Three to six bosons with strings and Coulomb repulsion in two dimensions: energy bounds

N bosons move in the two-dimensional continuum at zero total momentum, with H = Σpᵢ²/2m + Σv(rᵢⱼ) and
v(r) = r + 0.5/r.
Units are ħ = m = 1. Bound the ground-state energy E for N = 3 to 6.

Bounds are rounded outwards (lower ones down, upper ones up), with pair levels rounded down, and ⟨h⟩ and its terms up. Percentages come from the printed numbers, and those after ≤ are rounded up.

Pair bounds. E is at least the number of pairs times the lowest level of h = −a∇² + v. Dropping each pair's overall motion gives a = 1/(N − 1); the Hall–Post identity Σ(pᵢ − pⱼ)² = NΣpᵢ² − (Σpᵢ)² drops nothing and gives a = 2/N. From above, exp(−Σrᵢⱼ²/2Ns) gives each pair ⟨h⟩ = a/2s + √(π/2) √s + 0.5 √(π/2)/√s. Percentages are gaps to the best upper bound, relative to the last trial state's ⟨T⟩, which is in the table of moments.

N = 3. With a = 0.5, E ≥ 3 × 2.0993 = 6.2979 (29%); with a ≈ 0.6667, E ≥ 3 × 2.1930 = 6.5790 (1.8%, 0.02 s). At s = 1.03, E ≤ 3 × (0.3237 + 1.8895) = 6.6396; a function of Σrᵢⱼ² reaches 6.6222.

N = 4. With a ≈ 0.3333, E ≥ 6 × 1.9874 = 11.9244 (43%); with a = 0.5, E ≥ 6 × 2.0993 = 12.5958 (4.3%, 0.01 s). At s = 0.917, E ≤ 6 × (0.2727 + 1.8546) = 12.7638; a function of Σrᵢⱼ² reaches 12.7366.

N = 5. With a = 0.25, E ≥ 10 × 1.919 = 19.190 (53%); with a = 0.4, E ≥ 10 × 2.035 = 20.350 (7.4%, 0.02 s). At s = 0.847, E ≤ 10 × (0.2362 + 1.8344) = 20.7060; a function of Σrᵢⱼ² reaches 20.6649.

N = 6. With a = 0.2, E ≥ 15 × 1.873 = 28.095 (61%); with a ≈ 0.3333, E ≥ 15 × 1.987 = 29.805 (11%, 0.02 s). At s = 0.798, E ≤ 15 × (0.2089 + 1.8211) = 30.4500; a function of Σrᵢⱼ² reaches 30.3924.

Upper bounds from sums of K Gaussians exp(−Σcᵢⱼrᵢⱼ²), symmetrized as needed:
system | K | E ≤ | gap to the best lower bound | time
N = 3 | 1 | 6.640 | 5.9% | 0.02 s
N = 3 | 4 | 6.598 | 1.8% | 0.2 s
N = 3 | 12 | 6.597 | 1.8% | 0.4 s
N = 3 | 32 | 6.597 | 1.8% | 1.9 s
N = 4 | 1 | 12.764 | 9.6% | 0.02 s
N = 4 | 4 | 12.672 | 4.4% | 0.3 s
N = 4 | 10 | 12.671 | 4.3% | 1.1 s
N = 4 | 24 | 12.671 | 4.3% | 7.2 s
N = 5 | 1 | 20.705 | 14% | 0.02 s
N = 5 | 2 | 20.561 | 8.3% | 0.6 s
N = 5 | 6 | 20.540 | 7.5% | 5.6 s
N = 5 | 14 | 20.539 | 7.4% | 28 s
N = 6 | 1 | 30.450 | 19% | 0.2 s
N = 6 | 2 | 30.224 | 12% | 4.2 s
N = 6 | 4 | 30.193 | 11% | 16 s
N = 6 | 7 | 30.188 | 11% | 79 s
Temple's inequality is not used, as it needs ⟨H²⟩, which for this potential and these states diverges.

Uncertified moments, in h's lowest level / in the last trial state:
N | ⟨T⟩ | rms r | R: probability of r < R
3 | 1.047 / 1.028 | 1.416 / 1.421 | 0.51: 0.098 / 0.104; 1.2: 0.499 / 0.500; 2.4: 0.949 / 0.947
4 | 1.821 / 1.746 | 1.333 / 1.342 | 0.5: 0.100 / 0.112; 1.1: 0.472 / 0.476; 2.2: 0.943 / 0.937
5 | 2.729 / 2.549 | 1.276 / 1.289 | 0.49: 0.099 / 0.116; 1.1: 0.501 / 0.504; 2.1: 0.945 / 0.936
6 | 3.758 / 3.416 | 1.233 / 1.250 | 0.49: 0.101 / 0.124; 1.1: 0.524 / 0.526; 2: 0.942 / 0.929
Dividing ⟨h⟩'s excess by h's even-parity gap bounds the chance that a pair is outside that level: (2.19900 − 2.1930)/1.3881 ≤ 0.44% for N = 3, (2.11184 − 2.0993)/1.2005 ≤ 1.1% for N = 4, (2.0539 − 2.035)/1.067 ≤ 1.8% for N = 5 and (2.0126 − 1.987)/0.966 ≤ 2.7% for N = 6.

Results. For N = 3, 6.5790 ≤ E ≤ 6.597. For N = 4, 12.5958 ≤ E ≤ 12.671. For N = 5, 20.350 ≤ E ≤ 20.539. For N = 6, 29.805 ≤ E ≤ 30.188.